The Neumann gap of a polyomino of 26 squares

· A · B · · · ·
· C D E F G · ·
· · H I J K · ·
L M N O P Q R S
· T U V W X Y ·
· Z · · · · · ·

With ∂ψ/∂n = 0 on the boundary of these 26 unit squares, the continuum −∇² has λ₁ = 0. Bound λ₂. Does the Payne–Weinberger bound for convex regions survive?

Bounds are rounded outwards (lower ones down, upper ones up). Widths come from the printed bounds.

Let m be the mean of ψ on a square. Over adjacent pairs, Σ(m − m′)² ≤ ∫|∇ψ|², and the variance within the squares is at most ∫|∇ψ|²/π². Adding the variances between and within them gives 1/λ₂ ≤ 1/a + 1/π², where a is the gap of the squares' graph Laplacian.

Dropping DH, FJ, GK, HN, JP, KQ, TU, UV, VW, WX and XY leaves a tree. Join every pair of squares by its path. By Cauchy–Schwarz, 26/a is at most the largest total length of the paths through one link.

link | smaller side | sizes | each side's summed distances to it | total length
IO | ABCDEFGHIJK | 11, 15 | 21, 35 | 11×15 + 15×21 + 11×35 = 865
EI | ABCDEFG | 7, 19 | 10, 54 | 7×19 + 19×10 + 7×54 = 701
OP | PQRSWXY | 7, 19 | 12, 48 | 7×19 + 19×12 + 7×48 = 697
NO | LMNTUZ | 6, 20 | 9, 52 | 6×20 + 20×9 + 6×52 = 612
PQ | QRSXY | 5, 21 | 6, 68 | 5×21 + 21×6 + 5×68 = 571
MN | LMTZ | 4, 22 | 4, 73 | 4×22 + 22×4 + 4×73 = 468
QR | RSY | 3, 23 | 2, 90 | 3×23 + 23×2 + 3×90 = 385
DE | ACD | 3, 23 | 3, 77 | 3×23 + 23×3 + 3×77 = 369
CD | AC | 2, 24 | 1, 100 | 2×24 + 24×1 + 2×100 = 272
MT | TZ | 2, 24 | 1, 96 | 2×24 + 24×1 + 2×96 = 264
EF | FG | 2, 24 | 1, 80 | 2×24 + 24×1 + 2×80 = 232
IJ | JK | 2, 24 | 1, 68 | 2×24 + 24×1 + 2×68 = 208
AC | A | 1, 25 | 0, 124 | 25 + 124 = 149
TZ | Z | 1, 25 | 0, 120 | 25 + 120 = 145
RS | S | 1, 25 | 0, 114 | 25 + 114 = 139
RY | Y | 1, 25 | 0, 114 | 25 + 114 = 139
FG | G | 1, 25 | 0, 104 | 25 + 104 = 129
LM | L | 1, 25 | 0, 98 | 25 + 98 = 123
QX | X | 1, 25 | 0, 94 | 25 + 94 = 119
JK | K | 1, 25 | 0, 92 | 25 + 92 = 117
BE | B | 1, 25 | 0, 82 | 25 + 82 = 107
NU | U | 1, 25 | 0, 80 | 25 + 80 = 105
PW | W | 1, 25 | 0, 78 | 25 + 78 = 103
HI | H | 1, 25 | 0, 70 | 25 + 70 = 95
OV | V | 1, 25 | 0, 66 | 25 + 66 = 91

So a ≥ 26/865 and λ₂ ≥ 0.0299. The full Laplacian has the diagonal (1, 1, 2, 3, 4, 3, 2, 3, 4, 4, 3, 1, 3, 4, 4, 4, 4, 3, 1, 3, 3, 3, 3, 3, 2, 1). With 0.196 taken off it, the pivots are 0.804, 0.804, 0.560, 1.02, 1.58, 2.17, 1.34, 0.974, −0.651, 10.0, 2.58, 0.804, 1.56, 3.71, 4.01, 3.52, 3.04, 2.48, 0.400, 2.04, 1.83, 1.97, 1.98, 1.78, 0.033, 0.017. Only I's is negative, so a > 0.196 and λ₂ ≥ 0.192. From above, try a bilinear ψ with these corner values:

  · −10 −10  −1  −2   ·   ·   ·   ·
  · −10  −8  −3   0   5   7   ·   ·
  ·  −9  −7  −4   1   6   8   ·   ·
−18 −16 −10  −4   2   8  13  21  23
−18 −16 −12  −5   2   9  16  20  23
  · −16 −14  −6   2  10  16  18   ·
  · −17 −17   ·   ·   ·   ·   ·   ·

Summed from A to Z, ∫|∇ψ|² = (16 + 22 + 30 + 100 + 100 + 156 + 30 + 144 + 184 + 196 + 156 + 24 + 160 + 268 + 256 + 256 + 244 + 238 + 40 + 64 + 352 + 340 + 340 + 256 + 64 + 34)/6 = 2035/3, ∫ψ² = (3256 + 88 + 2616 + 1138 + 130 + 402 + 1536 + 1476 + 148 + 748 + 2832 + 10416 + 6640 + 2296 + 184 + 1120 + 4882 + 11140 + 17050 + 7600 + 3256 + 280 + 1360 + 5980 + 11056 + 9232)/36 = 53431/18 and ∫ψ = −1/2. Without its mean, ψ gives λ₂ ≤ 0.229. On triangles of diameter h, Crouzeix–Raviart elements with Liu's correction, and conforming linear ones, give these lower and upper bounds:

h | edges | lower | upper | width/upper | time
1 | 172 | 0.205 | 0.228 | 10% | 10 ms
1/2 | 656 | 0.2118 | 0.2205 | 3.9% | 30 ms
1/4 | 2560 | 0.2143 | 0.2177 | 1.6% | 60 ms
1/8 | 10112 | 0.2153 | 0.2167 | 0.65% | 0.5 s (also bounding λ₃ to λ₆)

The farthest corners are 7 apart across and 4 in height. For a convex region, Payne and Weinberger would give λ₂ ≥ π²/65 ≥ 0.151. Here it happens to hold, since λ₂ ≥ 0.2153.